Four particles with springs and Coulomb repulsion: the lowest level of each permutation symmetry

Four particles of equal mass move in the three-dimensional continuum at zero total momentum, with H = Σpᵢ²/2m + Σv(rᵢⱼ) over 6 pairs and v(r) = r² + 0.5/r. Units are ħ = m = 1. Functions of their positions are sorted by Young diagrams, from the symmetric [4] to the antisymmetric [1,1,1,1]. Bound the bottom E of the spectrum for each diagram. Which orderings follow?

Bounds and ranges are rounded outwards (lower ends down, upper ends up). Gaps come from the printed numbers.

Pairs. At zero total momentum H is the sum over pairs of ap² + v with a = 2/4 (Hall–Post), so an even pair is above that operator's lowest even level, and an odd pair above its lowest odd one. These are at least 2.756 and 3.974. On average, even pairs outnumber odd ones by the diagram's content, Σ(column − row).
Stars. H is also half the sum, over each choice of a central particle, of the others moving independently around it in ap² + v with a = 1/3 (Lévy-Leblond). They must fill its levels as if each column of the diagram were one kind of fermion. Let Fₙ be the sum of the lowest n states; labels such as 1p count the levels within a partial wave. A column of length n then contributes [(4 − n)Fₙ + nFₙ₋₁]/2. The lowest states are at or above 2.422 (1s) and 3.368 (1p ×3).
diagram | content | even, odd pairs | pairs: E ≥
[4] | 6 | 6, 0 | 16.53
[3,1] | 2 | 4, 2 | 18.97
[2,2] | 0 | 3, 3 | 20.19
[2,1,1] | −2 | 2, 4 | 21.40
[1,1,1,1] | −6 | 0, 6 | 23.84
Stars beat pairs for none of these; for [1,1,1,1] they give 2 F₃ ≥ 18.31.

Upper bounds come from one determinant for each column, a product that has exactly that symmetry because the columns fill nested sets of oscillator orbitals, the lowest being exp(−r²/2s), filled in the order x, y, z, xx, xy, xz, yy, …. With Q quanta, their internal kinetic energy is (Q + 4.5)/2s, and their potential energy is a sum of Talmi integrals Iₖ, the means of v in the densities r²ᵏ exp(−r²/2s). As v is convex in r², any tangent α + λr² lies below it, and that solvable problem bounds E from the same side (envelope theory). The gap to the best lower bound is relative to the trial state's kinetic energy.
diagram | Q | ⟨V⟩ | s | E ≤ | envelope: E ≥ | gap
[4] | 0 | 6I₀ | 0.409 | 16.61 | 15.56 | 1.5%
[3,1] | 1 | 4I₀ + 2I₁ | 0.394 | 19.04 | 18.13 | 1.0%
[2,2] | 2 | (11/4)I₀ + (5/2)I₁ + (3/4)I₂ | 0.385 | 21.55 | 20.76 | 9.4%
[2,1,1] | 2 | 2I₀ + 4I₁ | 0.384 | 21.46 | 20.76 | 0.71%
[1,1,1,1] | 3 | 6I₁ | 0.376 | 23.86 | 23.44 | 0.20%

What follows. The bounds order 9 of the 10 pairs of diagrams, through chains of these steps: [4] is below [3,1]; [3,1] is below [2,2] and [2,1,1]; [2,2] and [2,1,1] are below [1,1,1,1]. The step from [4] to [3,1] costs between 2.36 and 2.51.